Bosons with frustrated hopping on the honeycomb lattice with second neighbours at fixed chemical potential: moment bootstrap

Each site of the infinite honeycomb lattice with second neighbours (short bonds to first and long bonds to second neighbours) holds any number of bosons, n = b†b. A site has 3 short bonds and 6 long bonds.
H = Σ_short (b_i†b_j + h.c.) + ¼ Σ_long (b_i†b_j + h.c.) + 5 Σ n_i(n_i − 1) − 4 Σ n_i.
Bound e, the lowest energy per site over all particle numbers.

Bounds and proved ranges are rounded outwards (lower ends down, upper ends up). Gaps come from the rounded bounds.

For a first lower bound, dropping (b_i + b_j)†(b_i + b_j) ≥ 0 from every bond leaves 5n(n − 1) − (17/2)n on each site. For n = 0, 1, 2, … this convex function starts 0, −17/2, −7, 9/2, so e ≥ −17/2.

Trial states give the upper bounds −4.000 from a mean-field product with ⟨n⟩ = 1.00 and |⟨b⟩| = 0.14; −4.268 from a product of clusters of 4 sites.

The bootstrap works with the moments of a large periodic lattice's ground state, which stays a ground state when averaged over the space group, complex conjugation and the global phase. Let 1 be a neighbour of site 0 across a short bond and 2 be a neighbour across a long bond, and average over the choices. Then
e = −4⟨n⟩ + 5⟨b†²b²⟩ + 3⟨b₀†b₁⟩ + (3/2)⟨b₀†b₂⟩.
Minimizing this under constraints that the ground state obeys gives a lower bound. For any operators O, the matrix ⟨O†O′⟩ is positive (positivity), and ⟨[H, O]⟩ = 0 (stationarity). As no O can lower the energy, the matrix G(O, O′) = ½⟨O†[H, O′] + O′†[H, O]⟩ is positive too (stability). For example,
G(b, b) = 4⟨n⟩ − 10⟨b†²b²⟩ − 3⟨b₀†b₁⟩ − (3/2)⟨b₀†b₂⟩
G(b†, b†) = −4 + 16⟨n⟩ + 10⟨b†²b²⟩ + 3⟨b₀†b₁⟩ + (3/2)⟨b₀†b₂⟩
G(n, n) = −3⟨b₀†b₁⟩ − (3/2)⟨b₀†b₂⟩
G(b², b²) = −2⟨b†²b²⟩ − 20⟨b†³b³⟩ − 6⟨b₀†²b₀b₁⟩ − 3⟨b₀†²b₀b₂⟩
G(b†b², b†b²) = −6⟨b†²b²⟩ − 26⟨b†³b³⟩ − 10⟨b†⁴b⁴⟩ − 6⟨b₀†²b₀b₁⟩ − 3⟨b₀†²b₀b₂⟩ − 3⟨b₀†³b₀²b₁⟩ − (3/2)⟨b₀†³b₀²b₂⟩
G(b†², b†²) = 4 + 128⟨n⟩ + 122⟨b†²b²⟩ + 20⟨b†³b³⟩ + 12⟨b₀†b₁⟩ + 6⟨b₀†b₂⟩ + 6⟨b₀†²b₀b₁⟩ + 3⟨b₀†²b₀b₂⟩
G(b, b†b²) = −6⟨b†²b²⟩ − 10⟨b†³b³⟩ − 3⟨b₀†²b₀b₁⟩ − (3/2)⟨b₀†²b₀b₂⟩

The first rung is positivity for the operators 1, b₀², b₀³, and b, b† and n on site 0 and its 9 neighbours. Later rungs add stationarity and stability, which grow with the moments in use, and these groups of operators with their adjoints (not counting any that the first rung has):
hops (18 operators): b_i†b_j, n_j on bonds at site 0
cubics (92 operators): b_i, n_i b_i, n_i b_j, b_i†b_j² on the hops' bonds
pairs (37 operators): b_i², b_i b_j there
quartics (55 operators): b_i†²b_i², b_i†²b_i b_j, n_i n_j there
integers: ⟨O†(n₀ − m)(n₀ − m − 1)O′⟩ is positive, for m = 0…3 and O of degree 2 or less
Each dual certificate is checked in interval arithmetic. Its residual is controlled by a priori bounds ⟨b†ᵏbᵏ⟩ ≤ 1.9, 1.6, 1.1, 0.95, … for k = 1, 2, …, which follow from G(bᵏ, bᵏ) ≥ 0.

Each row keeps the earlier constraints. Where there was a choice, the first column shows the gap that each candidate would leave, and the best was taken. Gaps to −4.268 are relative to the size of the best trial state's hopping energy, which is 0.496.
gap if added | added | moments | largest matrix | e ≥ | gap | seconds (other candidates excluded)
– | first rung | 15 | 11 | −5.779 | 305% | 0.03
– | stationarity and stability | 27 | 11 | −5.779 | 305% | 0.04
hops 106%, cubics 108%, pairs 305%, quartics 299%, integers 299% | hops | 261 | 29 | −4.796 | 106% | 0.2
cubics 74%, pairs 93%, quartics 67%, integers 106%* | quartics | 726 | 84 | −4.602 | 67% | 2
cubics 55%, pairs 65%, integers 63% | cubics | 2051 | 84 | −4.540 | 55% | 24
pairs 55%, integers 54% | integers | 2051 | 84 | −4.536 | 54% | 23
– | pairs | 2051 | 84 | −4.535 | 54% | 34
The last rung has 117 stationarity equations. Its gap is 98% without stability, 74%* without quartics, 62% without cubics, 62% without hops, 55% without integers and still 54% without pairs or without stationarity. An asterisk means that the solver stalled short of the optimum, and the entry is the best that was certified with those constraints or some of them.

Some optimal moments of the first and last rungs follow. They are uncertified, and quantities at an optimum use their unrounded values. Extremizing a moment on the last rung, with the energy held below the best trial state's, proves a range for it. A dash marks a first-rung moment that isn't in e, or a range that wasn't calculated.
moment | first rung | last rung | proved range
⟨n⟩ | 1.08 | 1.00 | 0.90 to 1.06
⟨b†²b²⟩ | 0.08 | 0.08 | 0.04 to 0.18
⟨b₀†b₁⟩ | −0.72 | −0.29 | −0.42 to −0.15
⟨b₀†b₂⟩ | 0.179 | −0.053 | –
⟨n₀n₁⟩ | – | 0.978 | –
⟨b†³b³⟩ | – | 0.002 | –
At the last optimum, G(b, b†b²)² ≤ G(b, b) G(b†b², b†b²) reads 0.0480² ≤ 4.12 × 0.400. The bounds leave open whether the density is exactly 1. In all, −4.535 ≤ e ≤ −4.268. Fitted to the last rung's moments, the operator A ≈ b₀ + 3.51n₀b₀ + 0.92 Σ_short b_j + 0.22 Σ_long b_j − 0.065n₀ Σ_short b_j + 0.018n₀ Σ_long b_j + 1.01 Σ_short n_j b_j + 0.09 Σ_long n_j b_j has ⟨A†A⟩ = 0.0012 before rounding, against 1.0 for its first term alone, so its square is a nearly tight constraint.

With stationarity, stability, hops, quartics and cubics added, at other chemical potentials:
coefficient of Σ n | e ≥ | trial state's e | ⟨n⟩
1 | −0.30 | −0.12 | 0.17 to 0.67
−3/2 | −2.12 | −1.77 | 0.63 to 1.04
−13/2 | −7.10 | −6.76 | 0.92 to 1.45
−9 | −10.48 | −9.83 | 1.13 to 1.88